Delsarte–Yudin bounds for 35 particles on the sphere S⁴ with the attractive–repulsive power law r³ − 2r²

N = 35 classical particles lie on the unit sphere in ℝ⁵, and r is the chord between two. The energy E sums r³ − 2r² over all 595 pairs, and E₀ is its minimum. Particles may coincide.

Bounds are rounded outwards (lower ones down, upper ones up). Gaps and the slack on the trial come from the printed bounds, and shares of the slack are rounded so that they add up.

Write r³ − 2r² as f(t), with t = x·y = 1 − r²/2. The zonal polynomials of S⁴ are P₁ = t, P₂ = (5t² − 1)/4, P₃ = (7t³ − 3t)/4, P₄ = (21t⁴ − 14t² + 1)/8, P₅ = (33t⁵ − 30t³ + 5t)/8, … By the addition theorem, each structure factor S_k = 1 + (2/35) Σ_pairs P_k(t) is a sum of squares. For h = Σ c_k P_k,
E = 612.5 c₀ − 17.5 h(1) + Σ_pairs (f − h) + 17.5 Σ_(k≥1) c_k S_k,
so E₀ ≥ 612.5 c₀ − 17.5 h(1) if h ≤ f and c₁, c₂, … ≥ 0. Numerically f = −0.952 − 0.156 P₁ + 0.895 P₂ + 0.128 P₃ + 0.0414 P₄ + 0.0180 P₅ + 0.00924 P₆ + … The negative P₁ term rules out h = f.

Linear programs find h, and interval arithmetic proves h ≤ f. The dual optimum (uncertified) gives a particle w partners at each contact point t, and its first negative S_k shows the least degree worth trying next.
degree | t (w) with w ≥ 0.01 | f(t) | lower bound | next S_k ≤ −0.002 (k ≤ 20) | seconds
1 | 0.111 (34) | −1.185 | −706 | S₂ = −7.0 | 0.04
2 | 0.42 (34) | −1.071 | −637.0 | S₃ = −5.3 | 0.04
3 | 0.142 (23.7), 0.731 (10.3) | −1.184, −0.681 | −613.7 | S₆ = −1.3 | 0.03
6 | 0.199 (26.7), 0.823 (7.3) | −1.176, −0.497 | −613.3 | S₇ = −1.8 | 0.03
8 | 0.134 (22.4), 0.612 (8.6), 0.883 (3.1) | −1.185, −0.868, −0.355 | −613.0 | S₁₁ = −0.50 | 0.04
11 | 0.124 (21.4), 0.55 (7.7), 0.802 (3.7), 0.917 (1.1) | −1.185, −0.946, −0.543, −0.264 | −613.0 | – | 0.05

The best of 300 descents has, numerically, 9 kinds of site, with t from −0.455 to 0.717. Its S_k start 8.9, 0.21, 0.57, 0.44, 0.0061, 0.37. Its verified energy gives −613.0 ≤ E₀ ≤ −602.3. Random positions average −566.7, so the correlation energy (the amount that the upper bound saves) is 35.6. Relative to the correlation energy, the gap is 291% at degree 1, 97% at 2, 32% at 3, 31% at 6, 30% at 8 and 30% at 11.

A short certificate is exactly
h = −1.004 + 0.68 P₂ + 0.27 P₃,
with h ≤ f proved on 11 subintervals. It has h(1) = −0.054 against f(1) = 0, so E₀ ≥ −614.1. Its slack on the trial is 11.8. From unrounded values, the S_k supply 45.2% of that, including S₂ (21.8%) and S₃ (23.4%). The table shares out the rest, assigning the trial's pairs to the nearest local minimum of f − h.
t | P₂, P₃ | f | h | pairs | share of slack
0.129 | −0.229, −0.093 | −1.185 | −1.185 | 390 | 50.4%
0.725 | 0.407, 0.123 | −0.692 | −0.694 | 205 | 4.4%

The same h gives E₀ ≥ −0.502N² + 0.027N for every N.
N | lower | upper
33 | −545.8 | −535.4
34 | −579.4 | −568.4
35 | −614.1 | −602.3
36 | −649.7 | −637.3
37 | −686.3 | −673.2